Ground-state bootstrap of coupled anharmonic modes

On the whole of ℝ², with ħ = 1, H = ½(p_x² + p_y²) + V and
  V = 2x² + 0.5x⁴ − y² + y⁴ − 2x²y + x²y².
Bound the ground energy E₀ on both sides.

Bounds, including derived ones, are rounded outwards (lower ones down, upper ones up). Widths, growth factors and percentages come from the printed numbers, and keep two significant digits.

The ground state is invariant under x → −x. The partial derivatives of V are
  V_x = 2x³ + 2xy² − 4xy + 4x
  V_y = 2x²y + 4y³ − 2x² − 2y
Stationarity, ⟨[H, O]⟩ = 0, gives
  O = xp_x: ⟨p_x²⟩ = 2⟨x⁴⟩ + 2⟨x²y²⟩ − 4⟨x²y⟩ + 4⟨x²⟩
  O = yp_y: ⟨p_y²⟩ = 2⟨x²y²⟩ + 4⟨y⁴⟩ − 2⟨x²y⟩ − 2⟨y²⟩
  O = p_y: 2⟨x²y⟩ + 4⟨y³⟩ − 2⟨x²⟩ − 2⟨y⟩ = 0
So E₀ = ⟨ε⟩, with ε = 1.5x⁴ + 3x²y² + 3y⁴ − 5x²y + 4x² − 2y².

Every state has ⟨O†O⟩ ≥ 0, and the ground state also has ⟨O†[H, O]⟩ ≥ 0, as O cannot lower its energy. For O = ∂_x + W, with a polynomial W, these are ⟨P⟩ ≥ 0 and ⟨N⟩ ≥ 0, where
  P = xV_x + W² − W_x, N = ½V_xx − 2WV_x + 0.5|∇W|², and likewise in the other variables.

From below:
  O = ∂_x + 2.3x − 0.6xy: P₁ = 2x⁴ + 2.36x²y² − 6.76x²y + 9.29x² + 0.6y − 2.3
  O = ∂_y − 0.2 + 0.8y − 0.6x² + 0.4y²: P₂ = 0.36x⁴ + 1.52x²y² + 4.16y⁴ − 2.96x²y + 0.64y³ + 0.24x² − 1.52y² − 1.12y − 0.76
  ε − 0.5P₁ − 0.5P₂ = 0.32x⁴ + 1.06x²y² + 0.92y⁴ − 0.14x²y − 0.32y³ − 0.765x² − 1.24y² + 0.26y + 1.53
This equals 1.03 + vᵀGv, where the positive pivots of G's Gaussian elimination show that it is a sum of squares:
  v = (y², x², y, 1), G = [0.92, 0.53, −0.16, −0.67; 0.53, 0.32, −0.07, −0.3825; −0.16, −0.07, 0.1, 0.13; −0.67, −0.3825, 0.13, 0.5], pivots ≈ 0.92, 0.015, 0.039, 0.0095
Hence E₀ ≥ 1.03.

From above:
  O = ∂_x + 3x: N₃ = −12x⁴ − 12x²y² + 24x²y − 21x² + y² − 2y + 6.5
  O = ∂_y + 3.1y: N₄ = −12.4x²y² − 24.8y⁴ + 12.4x²y + x² + 18.4y² + 3.805
  −ε − 0.16N₃ − 0.13N₄ − 0.07V_y = 0.42x⁴ + 0.532x²y² + 0.224y⁴ − 0.592x²y − 0.28y³ − 0.63x² − 0.552y² + 0.46y − 1.53465
This equals −2.07 + Σ vᵀGv:
  v = (y², x², y, 1), G = [0.224, 0.217, −0.14, −0.33; 0.217, 0.42, −0.198, −0.38; −0.14, −0.198, 0.108, 0.23; −0.33, −0.38, 0.23, 0.53535], pivots ≈ 0.22, 0.21, 0.0020, 0.015
  v = (xy, x), G = [0.098, −0.098; −0.098, 0.13], pivots ≈ 0.098, 0.032
Hence E₀ ≤ 2.07.

Give weight 1 to x and y and weight 2 to each momentum. Both conditions, for all O up to a total weight, and stationarity, for products of two such O, form a semidefinite program in the moments. Its least and greatest ⟨H⟩ bound E₀, and its duals are checked exactly. The width between the bounds is relative to the zero-point energy, E₀ − min V ≈ 1.68.

constraints | free moments | lower | upper | width | seconds
⟨V⟩ with position moments only | 8 | −0.2501 | none | — | 0.01
weight 2, without ⟨O†[H, O]⟩ ≥ 0 | 7 | 1.09 | none | — | 0.02
weight 2 (8 operators) | 10 | 1.09 | 1.96 | 0.52 | 0.02
weight 3 (16 operators) | 20 | 1.4254 | 1.503 | 0.046 | 0.05
weight 4 (30 operators) | 30 | 1.434895 | 1.4376 | 0.0016 | 0.1
weight 5 (50 operators) | 48 | 1.43495386 | 1.4349610 | 4.3×10⁻⁶ | 0.5
weight 6 (80 operators) | 65 | 1.43495412 | 1.43495420 | 4.8×10⁻⁸ | 2

Trial states give E₀ ≤ 1.450 (Hartree product) and E₀ ≤ 1.43495413 (44 oscillator states a variable). The bootstrap's upper bound passes the first at weight 4.

With constraints left out at weight 4, each bound's distance from the opposite end of the best interval, [1.43495412, 1.43495413], grows by the factor in brackets:

restriction | lower | upper
no product of two momenta | 1.43442 (×9.0) | 1.4383 (×1.3)
no O above weight 2 mixes variables | 1.4306 (×74) | 1.468 (×12)
⟨O†[H, O]⟩ ≥ 0 only to weight 3, stationarity kept | 1.4289 (×100) | 1.503 (×26)
no O of weight 4 acts on x | 1.43396 (×17) | 1.457 (×8.3)
no O of weight 4 acts on y | 1.4263 (×150) | 1.497 (×23)

The same constraints bound other means. The further columns are uncertified.

mean of | certified at weight 4 | a loose optimum at weight 2, without ⟨O†[H, O]⟩ ≥ 0 | Hartree product state
y | [0.2077, 0.2124] | 0.085 | 0.22
x² | [0.22535, 0.22572] | 0.23 | 0.22
y² | [0.3871, 0.3907] | 0.59 | 0.39
x²y² | [0.08977, 0.09051] | 0.12 | 0.085
x⁴ | [0.14880, 0.14922] | 0.083 | 0.14
p_x² | [1.1280, 1.1302] | 1.13 | 1.14

The covariance of x² and y² is in [0.0015, 0.0033], so they are correlated. O = x + 0.3xy − 0.03x³ − 0.05xy² has zero mean, ⟨O[H, O]⟩ ≤ 0.5472 and ⟨O²⟩ ≥ 0.2509, so E₁ − E₀ ≤ 2.181 (diagonalization gives 1.393). A Gaussian with variances 0.22 and 0.31, centred at (0, 0.19), gives E₀ ≤ 1.4872, above the best upper bound by 3.1% of the zero-point energy.